The Hartree–Fock weight in tropolone, from energy moments

Tropolone, C₇H₆O₂, has the SMILES O=c1cccccc1O, whose order numbers its heavy atoms. It is held planar, with these (y, z) in Å: O1 (−1.55, 2.24), C2 (−0.94, 1.15), C3 (−1.62, −0.12), C4 (−1.12, −1.40), C5 (0.22, −1.86), C6 (1.37, −1.10), C7 (1.52, 0.30), C8 (0.55, 1.28), O9 (0.91, 2.56), H on O9 (0.03, 3.04). The other hydrogens lie on the outer bisectors, with C–H = 1.09 Å. Ĥ is the Coulomb Hamiltonian of 8 of its 10 valence π electrons (56 electrons in all are frozen) in 8 orbitals: π₂² π₃² π₄² π₅² of Hartree–Fock (RHF) in 6-31G, and the 4 virtual π combinations closest to the STO-3G space. Its rounded integrals define a finite-basis problem, not the continuum one. Energies are in mEh, with totals counted from E(RHF) = −418.079 Eh. The Fock levels are π₂ −534 (31% each on O1 and O9), π₃ −486 (27% on C5), π₄ −391 (26% on C7), π₅ −308 (22% on C5), π₆ 115 (26% on C6), π₇ 130 (28% on C2), π₈ 384 (26% on C8) and π₉ 386 (27% on C4). Percentages are uncertified weights of orbitals on atoms and, below, of vectors in excitations i → a of the RHF determinant (only the largest are listed).

ψ is the lowest of 1764 ¹A′ states (in Cs), with energy E₀. Bound w = |⟨Φ|ψ⟩|², for the RHF determinant Φ, from its Lanczos coefficients a_k (diagonal) and b_k, which encode its energy moments, and a sharp floor under the second level. Bounds are rounded outwards. Widths are taken from the printed bounds; other table entries, intermediate steps and diagnostics use unrounded values.

As exceptions, (V/D)², the share of the variance and the share of the slack come from the printed numbers.

The second ¹A′ level (37% π₅ → π₆), rounded down, is β = 124. A verified Cholesky factorization of Ĥ − β plus a rank-one term proves that only ψ lies below it (this step needs the whole matrix, and is not timed below). So w is Φ's whole weight below 124. These are the heaviest excitations in ψ, each with the norm V and mean energy D of its part of ĤΦ, and the first-order weight (V/D)² (all uncertified):
excitation | coupling V | energy D | (V/D)² | weight in ψ
π₄ π₅ → π₆ π₇ | 72 | 647 | 0.012 | 0.011
π₅² → π₆² | 51 | 476 | 0.011 | 0.011
π₅² → π₇² | 61 | 525 | 0.014 | 0.0093
π₄² → π₆² | 56 | 628 | 0.0080 | 0.0055
π₃ π₅ → π₆ π₉ | 41 | 996 | 0.0017 | 0.0051

Their V² make up 26% of the variance, b₁² = 249.36². With a₁ = 0, Cantelli's inequality gives w ≥ 124²/(124² + 249.36²) ≈ 0.198. Next, a₂ = 838.02, so the Ritz values are 419.01 ∓ √(419.01² + 249.36²) = −68.59 and 906.61. As E₀ is below the first, averaging (Ĥ − 906.61)² in Φ gives w ≤ (249.36² + 906.61²)/975.20² ≈ 0.930 (Gauss). For the other side, the pivots of the Lanczos matrix minus β start from d₁ = −124, with d₂ = 838.02 − 124 + 249.36²/124 = 1215.5. Closing the chain with a* = β + b₂²/d₂ = 124 + 420.54²/1215.5 = 269.5 makes β an eigenvalue, with the levels −122.2, 124 and 1105.7 (Gauss–Radau) and the lowest eigenvector (1, −0.4901, 0.5262). No spectrum with these moments has less weight below β (Chebyshev–Markov–Stieltjes), so w ≥ 1/(1 + 0.4901² + 0.5262²) ≈ 0.659.

Repeating this for 10 steps (24 ms to find a_k and b_k), the lowest levels also enclose E₀ (Lehmann, Ritz). The last column uses the uncertified w = 0.8794:
k | a_k | b_k | d_k | a* | E₀ ≥ | E₀ ≤ | w ≥ | w ≤ | width/(1 − w)
1 | 0 | 249 | −124 | −377 | −501.5 | 0 | 0.198 | 1 | 6.7
2 | 838 | 421 | 1215 | 270 | −122.3 | −68.5 | 0.659 | 0.930 | 2.2
3 | 1334 | 663 | 1065 | 537 | −90.9 | −78.5 | 0.814 | 0.903 | 0.74
4 | 1592 | 833 | 1054 | 783 | −85.2 | −81.2 | 0.856 | 0.891 | 0.29
5 | 1901 | 965 | 1118 | 957 | −83.7 | −82.1 | 0.869 | 0.886 | 0.14
6 | 2143 | 977 | 1186 | 929 | −83.07 | −82.51 | 0.8755 | 0.8823 | 0.056
7 | 2071 | 1017 | 1141 | 1030 | −82.89 | −82.66 | 0.8777 | 0.8809 | 0.027
8 | 2219 | 1115 | 1189 | 1169 | −82.815 | −82.723 | 0.8787 | 0.8802 | 0.012
9 | 2328 | 1077 | 1159 | 1124 | −82.789 | −82.751 | 0.87910 | 0.87977 | 0.0056
10 | 2169 | 1076 | 1045 | 1232 | −82.780 | −82.763 | 0.87926 | 0.87958 | 0.0027

At k = 3, 73% of the slack is in the lower bound, whose spectrum puts 0.12 at 124. The true second level has 0.0042, and the heaviest excited levels have 0.0077 at 242 (21% π₄ → π₆), 0.0085 at 359 (15% π₅² → π₆ π₇) and 0.0066 at 556 (8.8% π₄² → π₆²), uncertified. Lowering β to 21 or −41 would leave w ≥ 0.652 or 0.243. Knowing E₀ = −82.77 would give Eckart's w ≥ 124/206.77 ≈ 0.599, and Gordon's w ≤ 1/(1 + (82.77/249.36)²) ≈ 0.901, and then [0.841, 0.887] at k = 2, [0.870, 0.882] at k = 3 and [0.8763, 0.8805] at k = 4.